Onsager's bound for 120 line charges in a round harmonic trap

120 classical line charges (or point vortices) move in a plane, each of charge q = 1. A pair at distance r has the energy −qq′ ln r, and the trap gives each particle ρ²/2, where ρ is its distance from the centre. A charge 5 of the same sign is fixed at the centre. Enclose the lowest energy E₀.

Bounds are rounded outwards (lower ones down, upper ones up). Gaps come from the printed bounds.

Onsager's idea is to smear each charge over a disc of radius a. By Newton's theorem that can only lower the repulsions, and it adds the self-energy q²(1/8 − ½ ln a). The result is a charged fluid, whose energy is convex in its density, so it can't lie below the fluid's equilibrium.

The fluid. A layer that encloses the charge y balances at ρ² = y, and adds (y/2)(1 − ln y) per unit charge, whose integral is y²(3/8 − ¼ ln y). Here y runs from 5 to 125, so ρ runs from 2.2361 to 11.1803 and the energy is −13000.542.

Smearing also raises a particle's trap energy by (1/4)qa². The two costs are least at a² = q, when the disc has the fluid's density, and then total q²(3/8 − ½ ln a). So a = 1, and with the unrounded a each particle costs 0.375. Subtracting 45.000 gives E₀ ≥ −13045.542.

The best of 297 numerical descents gives −13045.542 ≤ E₀ ≤ −13045.051. Its particles lie at these ρ:
fluid | crystal | 2a | median distance to the nearest particle
2.24–11.18 | 12 at 3.08–3.42, 12 at 4.93, 6 at 5.30, 24 at 6.68–7.08, 30 at 8.47–8.81, 36 at 10.28–10.37 | 2.00 | 1.76

Overlapping discs account for 17.9% of the gap (uncertified, from unrounded values): 222 pairs within 2.00, the closest at 1.71. The rest is the smeared crystal's energy above the fluid's. Relative to Σq² = 120, the gap is 0.41%. Other shapes, each at its best size, do no better:
smearing | lower bound | gap
hollow rings | −13051.34 | 5.2%
Gaussian clouds | −13047.86 | 2.3%